Two bosons and an impurity in a one-dimensional trap

Two identical bosons A of mass 1 and an atom B of mass 4 move on a continuous line, each in a harmonic trap with ħ = ω = 1. Pairs repel by gδ(x − x′), with g(AA) = 2 and g(AB) = 0.5. E is the lowest level of odd parity of the internal motion, without the centre of mass's ½.

Bounds are rounded outwards (lower ones down, upper ones up). Gaps come from the printed numbers.

In mass-scaled coordinates this is a plane oscillator, where a pair of reduced mass μ makes a δ line of strength γ = g√μ: 2√(1/2) = 1.4142 for AA and 0.5√(4/5) = 0.44721 for AB. Each ordering fills a wedge of angle φ, with cos²φ = (1/2) × (4/5)/1² = 2/5 (50.768°) for AAB and cos²φ = (4/5) × (4/5)/4² = 1/25 (78.463°) for ABA. Free levels are 2, 4, 4, 6, 6, 6, 8, 8, …, and hard cores on all three pairs give 1 + 180°/50.768° in AAB, so 2 ≤ E ≤ 4.546.

In the free state with (1, 0) quanta along and across AA, √π V = 1.4142 + 2 × 0.44721 × 2/5 ≈ 1.772, so first order estimates 2 + 1.772/√π = 3.000.

Weinstein weakens each line by letting it act on only n Hermite modes. With G their free resolvent, each negative eigenvalue of 1/γ + G(ε) is a level lifted above ε. Take ε = 2.71 and the mode x exp(−x²/2), which leaves 1.21 for the motion across. On one line G = Γ(−0.355)/2Γ(0.145) = −0.30466. Between lines whose directions differ by θ, √π G = Σⱼ C(2j, j) 4⁻ʲ cos²ʲ⁻¹θ (cos²θ − 2j sin²θ)/(2j + 2 − ε):
AA and AB, θ = 50.768°: √(2/5) × [−1/0.71 − (2/5)/1.29 − (3/10)/3.29 − (4/25)/5.29 − (77/1000)/7.29 + …], so the whole series gives G = −0.66246
AB and the other AB, θ = 180° − 78.463°: −√(1/25) × [−1/0.71 − (47/50)/1.29 − (57/1000)/3.29 − 0.00286/5.29 − 0.000134/7.29 + …], so G = 0.24317.
On AA and the normalized sum of the AB modes (whose coupling to AA gains √2), 1/γ + G = [[0.70711 − 0.30466, −0.93686], [−0.93686, 2.23607 − 0.30466 + 0.24317]], with eigenvalues −0.00099 and 2.58. Of one free level under 2.71, none can stay, so E ≥ 2.71. At 2.76, [[0.465, −0.897], [−0.897, 2.230]] lifts zero of one, too few.

Rayleigh–Ritz with polynomials in each wedge's polar coordinates gives upper bounds. Gaps are relative to the shift from 2, about 0.721.
n | trial functions | lower | upper | gap | time
1 | 4 | 2.71 | 2.82 | 15% | 60 ms
2 | 12 | 2.7199 | 2.7214 | 0.21% | 50 ms
4 | 40 | 2.72078 | 2.72091 | 0.018% | 90 ms
8 | 84 | 2.720889 | 2.720908 | 0.0026% | 0.10 s
16 | 180 | 2.7209050 | 2.7209080 | 0.00042% | 0.19 s
32 | 288 | 2.72090745 | 2.72090794 | 6.8×10⁻⁵% | 0.45 s
So 2.72090745 ≤ E ≤ 2.72090794. Eight modes give 2.166 without AA (whose trial ⟨V⟩ is 0.326) and 2.487 without AB (whose trial ⟨V⟩ is 0.195).

The same methods enclose the other low levels of this symmetry.
level | free | bounds (lower at n = 8) | all cores hard
second | 4 | [4.535827, 4.535831] | 1 + 360°/78.463° ≈ 5.588 in ABA
third | 4 | [4.648567, 4.648621] | 3 + 180°/50.768° ≈ 6.546 in AAB
fourth | 6 | [6.356648, 6.356649] | 3 + 360°/78.463° ≈ 7.588 in ABA
fifth | 6 | [6.524882, 6.524914] | 1 + 360°/50.768° ≈ 8.091 in AAB
sixth | 6 | [6.606952, 6.607044] | 5 + 180°/50.768° ≈ 8.546 in AAB

Scaling all couplings:
g(AA), g(AB) | lower at n = 16 | upper
0.2, 0.05 | 2.0963017 | 2.0963018
1, 0.25 | 2.4190804 | 2.4190812
4, 1 | 3.1309350 | 3.1309430
20, 5 | 4.0991229 | 4.0991308